Bottom of the lowest band, from local energies, in a rectangular lattice with plane group p2gg

A particle in the infinite continuum has H = −∇² + V, where

V = −3 C₁ − 1.5 C₂
C₁ = cos x cos y
C₂ = sin x sin 2y

The coordinates are the phases bᵢ·r of the cell's reciprocal basis, so ∇² = ∂x² + 1.5∂y², with energies in units of ħ²b₁²/2m. Reciprocal vectors G = (h, j) have integer entries, and |G|² = h² + 1.5j². Bound the least energy E₀, which is measured from V's mean.

Bounds are rounded outwards (lower ones down, upper ones up). Percentages come from the printed numbers.

Term by term V ≥ −(3×1 + 1.5×1) = −4.5, and subdividing the cell proves V ≥ v = −3.01. To improve on E₀ ≥ −3.01, write H = (∇ + ∇S)†·(∇ + ∇S) + ε, with S real and periodic. Here ε = V + ∇²S − |∇S|² is the local energy of exp(−S). The first term is nonnegative and annihilates exp(−S), so min ε ≤ E₀ ≤ max ε (Barta).

Build S from C₁ and C₂. Each symmetrized wave C below has −∇²C = tC, so its coefficient in ∇Cᵢ·∇Cⱼ is that in CᵢCⱼ times (tᵢ + tⱼ − t)/2.

wave | t | size at most
C₁ | 2.5 | 1
C₂ | 7 | 1
C₃ = cos 2x | 4 | 1
C₄ = sin 2x sin y | 5.5 | 1
C₅ = cos 2y | 6 | 1
C₆ = cos 2x cos 2y | 10 | 1
C₇ = sin 2x sin 3y | 17.5 | 1
C₈ = cos 4y | 24 | 1
C₉ = cos 2x cos 4y | 28 | 1

C₁² = 1/4 + (1/4) C₃ + (1/4) C₅ + (1/4) C₆, so |∇C₁|² = 5/8 + (1/8) C₃ − (1/8) C₅ − (5/8) C₆
C₁C₂ = (1/4) C₄ + (1/4) C₇, so ∇C₁·∇C₂ = (1/2) C₄ − C₇
C₂² = 1/4 − (1/4) C₃ − (1/4) C₈ + (1/4) C₉, so |∇C₂|² = 7/4 − (5/4) C₃ + (5/4) C₈ − (7/4) C₉

For S = s₁C₁ + s₂C₂, ε has mean −0.625 s₁² − 1.75 s₂², and its terms include C₁ times −3 − 2.5 s₁ and C₂ times −1.5 − 7 s₂.

The coefficients −1.2 and −3/14 would make ∇²S cancel V. Tuned for a term-by-term estimate, S = −0.67 C₁ − 0.21 C₂ gives
ε = −0.3577375 − 1.325 C₁ − 0.03 C₂ − 0.0009875 C₃ − 0.1407 C₄ + 0.0561125 C₅ + 0.2805625 C₆ + 0.2814 C₇ − 0.055125 C₈ + 0.077175 C₉.
The waves add up to at most 2.2471 in size, so E₀ ≥ −2.605.

Tuned for the true minimum, S = −0.73 C₁ − 0.18 C₂ gives
ε = −0.3897625 − 1.175 C₁ − 0.24 C₂ − 0.0261125 C₃ − 0.1314 C₄ + 0.0666125 C₅ + 0.3330625 C₆ + 0.2628 C₇ − 0.0405 C₈ + 0.0567 C₉.
At (0, 0), ε ≈ −1.175, and subdivision proves −1.273 ≤ ε ≤ 1.18 everywhere.

Since min ε is concave in S, it can be maximized numerically, and then proved by subdivision. The listed waves join S in order of their terms' sizes in the last ε above. The shortfall is measured from the upper end of −0.85294 ≤ E₀ ≤ −0.85293, which Ritz's method and a Schur complement give in 446 fully symmetric functions (the ground state is positive, so it has that symmetry).

waves in S | rounded coefficients of C₁, C₂ | E₀ ≥ | relative shortfall | time
C₁ and C₂ | −0.74, −0.18 | −1.273 | 49% | 16 ms
+ C₆, C₇ | −0.90, −0.22 | −1.076 | 26% | 37 ms
+ C₄, C₅, C₉ | −0.99, −0.15 | −0.983 | 15% | 76 ms
+ C₃, C₈ | −0.99, −0.18 | −0.952 | 12% | 0.1 s
+ 9 more from the previous row's ε | −1.1, −0.19 | −0.876 | 2.7% | 0.2 s
+ 18 more from the previous row's ε | −1.1, −0.20 | −0.8559 | 0.35% | 1.3 s

The dual of the first row minimizes the energy over densities subject only to the uncertainty relation ⟨−∇²⟩ ≥ (25/16) ⟨C₁⟩²/⟨5/8 + (1/8) C₃ − (1/8) C₅ − (5/8) C₆⟩ and those for other mixtures of C₁ and C₂. These means are uncertified:

mean of | relaxed density | ground state
C₁ | 0.57 | 0.46
C₂ | 0.11 | 0.08
−∇² | 0.59 | 0.66

Second-order perturbation theory gives −3²×(1/4)/2.5 − 1.5²×(1/4)/7 ≈ −0.9804, which is provably too low, by about 15% of |E₀|.